The second heavy-hole miniband of a Ge/SiGe superlattice with nine layers in 22.5 nm

At zero in-plane momentum, a heavy hole's envelope u(z) has H = −(d/dz) p (d/dz) + V, with p = (38.1/m) meV nm² for a relative mass m. These model layers repeat without end:

layer | material | d (nm) | V (meV) | m
1 | Si0.3Ge0.7 | 2 | 210 | 0.22
2 | Ge | 4 | 0 | 0.2
3 | Si0.15Ge0.85 | 2 | 100 | 0.21
4 | Si0.3Ge0.7 | 2 | 210 | 0.22
5 | Ge | 4 | 0 | 0.2
6 | Si0.15Ge0.85 | 2 | 100 | 0.21
7 | Si0.3Ge0.7 | 1 | 210 | 0.22
8 | Ge | 3.5 | 0 | 0.2
9 | Si0.15Ge0.85 | 2 | 100 | 0.21

Enclose miniband 2 for all Bloch vectors, in meV.

All bounds are rounded outwards (lower ones down, upper ones up). Widths, gaps and percentages come from the printed bounds.

A free (Neumann) cut lets u jump, so it can only lower the levels. A hard (Dirichlet) one forces u = 0, and can only raise them. Neither leaves any dependence on the Bloch vector. Cutting all nine interfaces leaves boxes with levels V + p(jπ/d)², from j = 0 if free and j = 1 if hard. Here p ≈ 173.18, 190.5, 181.43, 173.18, 190.5, 181.43, 173.18, 190.5, 181.43 and pπ²/d² ≈ 427.3, 117.5, 447.7, 427.3, 117.5, 447.7, 1709, 153.5, 447.7. Rounded outwards, the free levels start 0, 0, 0 and the hard ones 118, 118, 154.

Cutting through the middles of layers 1, 4 and 7 leaves three wells.

between layers | lowest free levels ≥ | lowest hard levels ≤
1 and 4 | 40.77 | 47.98, 171.33
4 and 7 | 40.16, 132.80 | 48.65, 178.81
7 and 1 | 40.37, 146.13 | 62.48

Sorted, these put miniband 2 in [40.37, 48.65] and miniband 3 above 40.77, which doesn't separate them.

Each level is certified by a count. A layer's solution with end values u and w gives ⟨H − E⟩ = a(u² + w²) − 2buw, where q = √(|E − V|/p), a = pq cot qd and b = pq/sin qd (hyperbolic if E < V). Adding these forms gives an exact Schur complement, a cyclic matrix in which neighbouring interfaces couple by −b (the last by +b if u is antiperiodic). So the levels below E number Σ ⌊qd/π⌋, over layers with E > V, plus that matrix's negative pivots (Wittrick–Williams).

By Floquet theory the bottom of miniband 2 is the second antiperiodic level. At E = 44.18, with p and q unrounded in the later columns:

layer | E − V | q | qd | a | b
1 | −165.82 | 0.9785 | 1.957 | 176.363 | 48.857
2 | 44.18 | 0.4816 | 1.926 | −34.062 | 97.860
3 | −55.82 | 0.5547 | 1.109 | 125.193 | 74.471
4 | −165.82 | 0.9785 | 1.957 | 176.363 | 48.857
5 | 44.18 | 0.4816 | 1.926 | −34.062 | 97.860
6 | −55.82 | 0.5547 | 1.109 | 125.193 | 74.471
7 | −165.82 | 0.9785 | 0.979 | 225.221 | 148.349
8 | 44.18 | 0.4816 | 1.686 | −10.571 | 92.347
9 | −55.82 | 0.5547 | 1.109 | 125.193 | 74.471

From the interface before layer 1, the diagonal is 301.556, 142.301, 91.131, 301.556, 142.301, 91.131, 350.414, 214.650, 114.622 and the corner entry 74.471. These rounded entries have pivots 302, 134, 19.9, 22.4, 35.9, −176, 382, 157, 0.51, of the same signs as the exact ones, so the count is 0 + 1 = 1 and the bottom is above 44.18.

The top of miniband 2 is the second periodic level. At E = 45.13:

layer | E − V | q | qd | a | b
1 | −164.87 | 0.9757 | 1.951 | 175.937 | 49.003
2 | 45.13 | 0.4867 | 1.947 | −36.617 | 99.690
3 | −54.87 | 0.5499 | 1.100 | 124.647 | 74.713
4 | −164.87 | 0.9757 | 1.951 | 175.937 | 49.003
5 | 45.13 | 0.4867 | 1.947 | −36.617 | 99.690
6 | −54.87 | 0.5499 | 1.100 | 124.647 | 74.713
7 | −164.87 | 0.9757 | 0.976 | 224.939 | 148.476
8 | 45.13 | 0.4867 | 1.704 | −12.381 | 93.544
9 | −54.87 | 0.5499 | 1.100 | 124.647 | 74.713

From the interface before layer 1, the diagonal is 300.584, 139.320, 88.030, 300.584, 139.320, 88.030, 349.586, 212.558, 112.266 and the corner entry −74.713. These rounded entries have pivots 301, 131, 12.4, −151, 155, 24.0, 117, 24.1, −6.3, of the same signs as the exact ones, so the count is 0 + 2 = 2 and the top is below 45.13.

Bisecting on the same count gives the levels for each choice of cut:

cut at | bottom ≥ | top ≤ | excess over the last row's width | time
every interface | 0 | 118 | 1.3×10⁴% | –
every barrier | 40.37 | 48.65 | 785% | 0.4 s
middle of layer 1 only | 43.23 | 47.72 | 380% | 0.1 s on average
middle of layer 2 only | 43.22 | 52.16 | 855% | –
middle of layer 3 only | 42.79 | 51.25 | 804% | –
middle of layer 4 only | 43.73 | 45.61 | 101% | –
middle of layer 5 only | 43.71 | 50.70 | 647% | –
middle of layer 6 only | 44.10 | 52.18 | 763% | –
middle of layer 7 only | 42.64 | 45.97 | 256% | –
middle of layer 8 only | 43.61 | 45.32 | 83% | –
middle of layer 9 only | 43.71 | 45.13 | 52% | –
no cut | 44.188 | 45.124 | – | 0.1 s

The free cut in layer 7 loses about 1.5 at the bottom. Adding γu² just after it and subtracting γu² just before it changes nothing in the uncut crystal, but makes the bound 43.768 at γ = 37, 44.188 at γ = 75 and 43.994 at γ = 150 meV nm. These γ are chosen from the uncut crystal's edge state, as about half, once and twice its p(du/dz)/u ≈ 75.0 there.

With no cut, the bottom is also at most 44.189 and the top at least 45.123, so the width lies in [0.934, 0.936]. Miniband 1 ends in [42.641, 42.642], so the gap below lies in [1.546, 1.548]. Miniband 3 starts in [52.223, 52.224], so the gap above lies in [7.099, 7.101].